Rydberg blockade on an 18-site patch of the triangular lattice, at detuning Δ = 0

18 atoms sit on a triangular grid of spacing 1 (dots are empty):
   .   .   1   2   3
 4   5   6   7   8   9
  10  11  12  13  14
 .   .  15  16   .   .
   .  17  18   .   .
A radius of 1.3 blockades 36 pairs. No such pair may be doubly excited. In units of half the Rabi frequency, H = −Σ σˣᵢ − Δk on the allowed configurations, where k counts excited atoms and Δ = 0. Bound the lowest energy E₀.

Bounds, including those on Hψ/ψ, ⟨k⟩ and the cliques' levels, are rounded outwards (lower ones down, upper ones up). Widths come from the printed bounds.

Keeping the blockade only inside the cliques {1,6,7}, {2,3,8}, {4,5,10}, {9,14}, {11}, {12,13,16}, {15,17,18} enlarges the space, which can only lower the energy. Each clique is then a superatom whose drive grows as √size, with lowest level −√3 > −1.733, −√2 > −1.415 and −√1 = −1, so E₀ ≥ −5×1.733 − 1.415 − 1 = −11.08.

Off-diagonal elements are ≤ 0, so E₀ ≥ min Hψ/ψ for any ψ > 0 (Barta). The N(k) configurations with k excitations leave at most F(k) atoms free to be excited. Take ψ = 0.62ᵏ. Then Hψ/ψ (last column) is lowest for an excited set that leaves the most free:
k | N | such a set | its free atoms | F | −k/0.62 − 0.62F ≥
0 | 1 | {} | {1…18} | 18 | −11.16
1 | 18 | {4} | {1,2,3,6,7,8,9,11…18} | 15 | −10.92
2 | 117 | {3,14} | {1,4,5,6,7,10,11,12,15,16,17,18} | 12 | −10.67
3 | 344 | {1,3,14} | {4,5,10,11,12,15,16,17,18} | 9 | −10.42
4 | 466 | {3,14,16,17} | {1,4,5,6,7,10,11} | 7 | −10.8
5 | 262 | {1,3,14,16,17} | {4,5,10,11} | 4 | −10.55
6 | 48 | {3,4,11,14,16,17} | {1,7} | 2 | −10.92
7 | 2 | {1,3,4,11,14,16,17} | {} | 0 | −11.3
So this ψ gives E₀ ≥ −11.30. From above, ψ = 0.55ᵏ weights the rows by N×0.3025ᵏ ≈ 1, 5.45, 10.7, 9.52, 3.90, 0.664, 0.0368, 0.000464. The unrounded weights give ⟨k⟩ ≥ 2.3843, so E₀ ≤ −(2/0.55)⟨k⟩ ≤ −8.67.

Now let ψ be any function of k. Barta gives E₀ ≥ −10.65 if every ratio r(k) = ψ(k+1)/ψ(k) has F(k)r(k) ≤ 10.65 − k/r(k−1). Rounding each down:
  r(0) = 10.65/18 → 0.591
  r(1) = (10.65 − 1/0.591)/15 → 0.597
  r(2) = (10.65 − 2/0.597)/12 → 0.608
  r(3) = (10.65 − 3/0.608)/9 → 0.635
  r(4) = (10.65 − 4/0.635)/7 → 0.621
  r(5) = (10.65 − 5/0.621)/4 → 0.649
  r(6) = (10.65 − 6/0.649)/2 → 0.702
and finally 10.65 − 7/0.702 ≈ 0.68 ≥ 0. This is a tridiagonal eigenproblem with squared off-diagonals (k+1)F(k) = 18, 30, 36, 36, 35, 24, 14. Rayleigh's upper bound replaces F(k) by its mean (k+1)N(k+1)/N(k), giving 18, 2²×117/18 ≈ 26.0, 3²×344/117 ≈ 26.5, 4²×466/344 ≈ 21.7, 5²×262/466 ≈ 14.1, 6²×48/262 ≈ 6.60, 7²×2/48 ≈ 2.04.

Barta's and Rayleigh's bounds, each optimized separately, with parameters counted after symmetry and widths relative to the 8.8891 that driving provably gains:
  ψ(k), from the two tridiagonal eigenvalues (7 parameters): [−10.6439, −8.6906], 22%
  a factor per excited atom (18 parameters): [−10.5311, −8.8465], 19%
  × a function of k (24 parameters, 0.1 s): [−9.8639, −8.8546], 11%
  × a factor per free atom (40 parameters, 0.4 s): [−9.0588, −8.8868], 1.9%
  × pair factors at distance 2 in the blockade graph (76 parameters, 1 s): [−8.9817, −8.8877], 1.1%
  eigenvector (all 1258 configurations): [−8.8892, −8.8891]

Elsewhere ψ(k) gives [−3.88, −3.62] at Δ = −4, [−19.39, −15.70] at Δ = 2 and [−140.70, −140.10] at Δ = 20. For large Δ the ends approach −7Δ − 14/Δ and −7Δ − 2.04/Δ.